Density-matrix bounds for singlet GaH₂⁻ as its Ga–H bonds stretch, (6e, 6o)

The model geometry, chosen for the singlet, is C2v, with these bond lengths in Å: each Ga–H 1.71. Angle: H1–Ga–H2 92°. From there Ga–H1 and Ga–H2 are set to r = 1.5, 1.71, 2.1, 2.5, 2.9, 3.4 and 4.3 Å, the pieces moving rigidly. At each point H is the Coulomb Hamiltonian of 6 electrons in the 6 natural orbitals of a ¹A₁ CASSCF/cc-pVDZ solution, with 14 inner orbitals (7 a₁, 1 a₂, 3 b₁, 3 b₂) kept full. This finite model is defined by its integrals in double precision, and its lower bounds say nothing about the continuum.

Orbitals at 1.71 Å (C2v labels; main atomic weights):
1 (a₁): σ(Ga–H); H 1s 54%, Ga 4s 28%
2 (b₂): σ(Ga–H); H 1s 63%, Ga 4p 36%
3 (a₁): on Ga; Ga 4s 51%, Ga 4p 44%
4 (b₁): Ga 4pπ
5 (b₂): σ*(Ga–H); Ga 4p 58%, H 1s 36%
6 (a₁): σ*(Ga–H); H 1s 40%, Ga 4p 35%

E(r) is H's lowest singlet eigenvalue, in millihartree (mEh) from −1924.322 hartree. The correlation energy will mean its depth below the restricted Hartree–Fock solution of H that is reached from Φ, the closed-shell determinant of these orbitals with most weight in that state. How do the lower bounds hold up along this path, and do MP2 or coupled cluster fall below them?

Energy bounds are rounded outwards (lower ones down, upper ones up), and MP2, CCSD and CCSD(T) energies towards E. The bounds' gaps, and the percentages that follow, come from the printed numbers.

⟨H⟩ is linear in the one- and two-electron density matrices (the moments), so its minimum under conditions that every state obeys is a lower bound, here certified in interval arithmetic. The minimizing moments are called the optimum. With annihilators a, occupations n = a†a and their total N, ⟨B†B⟩ ≥ 0 for any linear combination B of monomials aa (D), a†a† (Q) or a†a (G). For aaa (T1) or a†aa (T2), the three-electron terms cancel in ⟨B†B + BB†⟩ ≥ 0. The moments are spin-invariant, and obey the sum rules ⟨X(N − 6)⟩ = ⟨XS_z⟩ = 0 for X = 1 or a†a.

Full CI gives the trial state Ψ (¹A₁), which is numerically exact, so the gaps below are the lower bounds' own slack.
r | natural occupations | weight of Φ | correlation energy | E ≤
1.5 Å | 1.99 1.98 1.92 0.08 0.02 0.02 | 0.94 | 41.2 | −21.974
1.71 Å | 1.98 1.97 1.92 0.07 0.03 0.03 | 0.94 | 45.0 | −45.029
2.1 Å | 1.97 1.95 1.92 0.06 0.05 0.05 | 0.92 | 54.2 | −28.555
2.5 Å | 1.96 1.92 1.91 0.08 0.08 0.06 | 0.90 | 64.3 | 6.856
2.9 Å | 1.95 1.88 1.88 0.12 0.11 0.05 | 0.86 | 75.1 | 41.117
3.4 Å | 1.95 1.82 1.82 0.18 0.18 0.05 | 0.81 | 91.1 | 76.473
4.3 Å | 1.95 1.64 1.64 0.36 0.36 0.04 | 0.65 | 130 | 117.016

Lower bounds, with each gap as a share of the correlation energy:
r | DQ | DQG | DQG+T1 | DQG+T1+T2
1.5 Å | −46.5 (60%) | −24.28 (5.6%) | −22.356 (0.93%) | −21.981 (0.017%)
1.71 Å | −69.9 (55%) | −47.43 (5.3%) | −45.427 (0.88%) | −45.039 (0.022%)
2.1 Å | −55.0 (49%) | −30.93 (4.4%) | −28.949 (0.73%) | −28.568 (0.024%)
2.5 Å | −22.8 (46%) | 4.22 (4.1%) | 6.413 (0.69%) | 6.837 (0.030%)
2.9 Å | 5.7 (47%) | 38.12 (4.0%) | 40.482 (0.85%) | 41.086 (0.041%)
3.4 Å | 22.5 (59%) | 72.84 (4.0%) | 75.405 (1.2%) | 76.411 (0.068%)
4.3 Å | 4.4 (87%) | 111.44 (4.3%) | 115.01 (1.5%) | 116.732 (0.22%)
mean seconds | 0.06 | 0.1 | 0.2 | 0.6

Next is the DQG optimum, uncertified. An eigenvalue is the least value of a condition's mean square over B with coefficients of norm 1 (– if above −10⁻⁵).
r | DQG gap | largest difference from Ψ's occupations | T1 eigenvalue | T2 eigenvalue | gap closed by T1
1.5 Å | 2.306 | 0.0070 | −0.0042 | −0.0056 | 83%
1.71 Å | 2.401 | 0.0079 | −0.0050 | −0.0072 | 83%
2.1 Å | 2.375 | 0.0080 | −0.0068 | −0.011 | 83%
2.5 Å | 2.636 | 0.0096 | −0.0094 | −0.016 | 83%
2.9 Å | 2.997 | 0.011 | −0.013 | −0.021 | 79%
3.4 Å | 3.633 | 0.013 | −0.016 | −0.028 | 71%
4.3 Å | 5.576 | 0.019 | −0.027 | −0.048 | 64%

At 1.71 Å, Ψ has the leading weights |222000⟩ 0.938, |220200⟩ 0.035, |112011⟩ 0.0092 (digits are occupations of that point's natural orbitals, in order). The DQG optimum violates T1, for example on orbitals 3 [on Ga], 4 [Ga 4pπ] and 5 [σ*(Ga–H)]. For B = a₅↑a₄↑a₃↑ (braces are anticommutators), {B†, B} = n₃↑n₄↑n₅↑ + (1−n₃↑)(1−n₄↑)(1−n₅↑) = 1 − n₃↑ − n₄↑ − n₅↑ + n₃↑n₄↑ + n₃↑n₅↑ + n₄↑n₅↑ has the mean 0.0009 in Ψ, but −0.0014 in that optimum. Alone, this inequality gives E ≥ −47.36, closing 2.9% of the gap.

That optimum also violates T2, for example on orbitals 3 [on Ga] and 5, 6 [σ*(Ga–H)]. Take B₁ = a†₅↓a₆↑a₃↑ and B₂ = a†₆↓a₅↑a₃↑.
rounded mean of | Ψ | DQG
{B₁†, B₁} = n₃↑(1−n₅↓)n₆↑ + (1−n₃↑)n₅↓(1−n₆↑) = n₅↓ − n₃↑n₅↓ + n₃↑n₆↑ − n₅↓n₆↑ | 0.0078 | 0.0115
{B₂†, B₂} = n₃↑n₅↑(1−n₆↓) + (1−n₃↑)(1−n₅↑)n₆↓ | 0.0067 | 0.0014
{B₁†, B₂} = −[n₃↑ + (1−n₃↑)]a†₆↑a†₆↓a₅↓a₅↑ = −a†₆↑a†₆↓a₅↓a₅↑ | −0.0069 | −0.0065
In the last column the cross term's size exceeds the Cauchy–Schwarz limit √(0.0115×0.0014) = 0.0040. For B = B₁ + 2B₂, ⟨B†B + BB†⟩ = 0.0115 + 4×0.0014 − 4×0.0065 = −0.0089, against 0.0070 in Ψ. Alone, this 2×2 block gives E ≥ −47.38, closing 2.1% of the gap.

At 4.3 Å, where the DQG gap is largest in mEh, Ψ has the leading weights |222000⟩ 0.651, |211110⟩ 0.144, |220200⟩ 0.061. The DQG optimum violates T1, for example on orbitals 1 [Ga 4s], 5 [σ*(Ga–H)] and 6 [Ga 4pπ]. For B = a₆↑a₅↑a₁↓, {B†, B} = n₁↓n₅↑n₆↑ + (1−n₁↓)(1−n₅↑)(1−n₆↑) = 1 − n₁↓ − n₅↑ − n₆↑ + n₁↓n₅↑ + n₁↓n₆↑ + n₅↑n₆↑ has the mean 0.001 in Ψ, but −0.014 in that optimum. Alone, this inequality gives E ≥ 111.78, closing 6.1% of the gap.

That optimum also violates T2, for example on orbitals 2 [σ(Ga–H)] and 4, 5 [σ*(Ga–H)]. Take B₁ = a†₅↓a₄↑a₂↓ and B₂ = a†₄↓a₅↑a₂↓.
rounded mean of | Ψ | DQG
{B₁†, B₁} = n₂↓n₄↑(1−n₅↓) + (1−n₂↓)(1−n₄↑)n₅↓ = n₅↓ + n₂↓n₄↑ − n₂↓n₅↓ − n₄↑n₅↓ | 0.127 | 0.137
{B₂†, B₂} = n₂↓(1−n₄↓)n₅↑ + (1−n₂↓)n₄↓(1−n₅↑) | 0.036 | −0.004
{B₁†, B₂} = −[n₂↓ + (1−n₂↓)]a†₄↑a†₄↓a₅↓a₅↑ = −a†₄↑a†₄↓a₅↓a₅↑ | −0.066 | −0.060
The last column's −0.004 for B₂ is already impossible, and the cross term makes it worse. For B = B₁ + 2B₂, ⟨B†B + BB†⟩ = 0.137 − 4×0.004 − 4×0.060 = −0.119, against 0.007 in Ψ. Alone, this 2×2 block gives E ≥ 111.69, closing 4.5% of the gap.

MP2, CCSD (iterated from the CISD amplitudes) and CCSD(T) are floating-point values for the same H, on the restricted Hartree–Fock solution that Φ relaxes to. A value below a lower bound is marked with the first rung that shows it. A ? means that the printed bounds do not decide. Unmarked values lie above E.
r | HOMO–LUMO gap (hartree) | MP2 | CCSD | CCSD(T)
1.5 Å | 0.37 | −5.4 | −21.922 | −21.946
1.71 Å | 0.39 | −26.7 | −44.952 | −44.990
2.1 Å | 0.40 | −5.9 | −28.446 | −28.500
2.5 Å | 0.39 | 34.4 | 6.948 | 6.890
2.9 Å | 0.36 | 73.8 | 41.117 ? | 41.065 < DQG+T1+T2
3.4 Å | 0.33 | 116.1 | 76.14 < DQG+T1+T2 | 76.14 < DQG+T1+T2
4.3 Å | 0.23 | 169.0 | 114.3 < DQG+T1 | 115.10 < DQG+T1+T2
CCSD(T) is below this H's exact energy at 2.9 Å, 3.4 Å and 4.3 Å, at 4.3 Å by at least 116.732 − 115.10 = 1.632 mEh (1.3% of the correlation energy). CCSD is below this H's exact energy at 3.4 Å and 4.3 Å, at 4.3 Å by at least 116.732 − 114.3 = 2.432 mEh (1.9% of the correlation energy).

One point's lower bound and another's upper bound enclose E(4.3 Å) − E(1.71 Å), which the trial energies put at 162.045.
conditions | at least | at most | width over that
DQG | 111.44 − (−45.029) = 156.469 | 117.016 − (−47.43) = 164.446 | 4.9%
DQG+T1 | 115.01 − (−45.029) = 160.039 | 117.016 − (−45.427) = 162.443 | 1.5%
DQG+T1+T2 | 116.732 − (−45.029) = 161.761 | 117.016 − (−45.039) = 162.055 | 0.18%
DQG proves that 1.71 Å is the lowest of these points in this orbital space, whereas DQ cannot rule out 1.5 Å or 2.1 Å.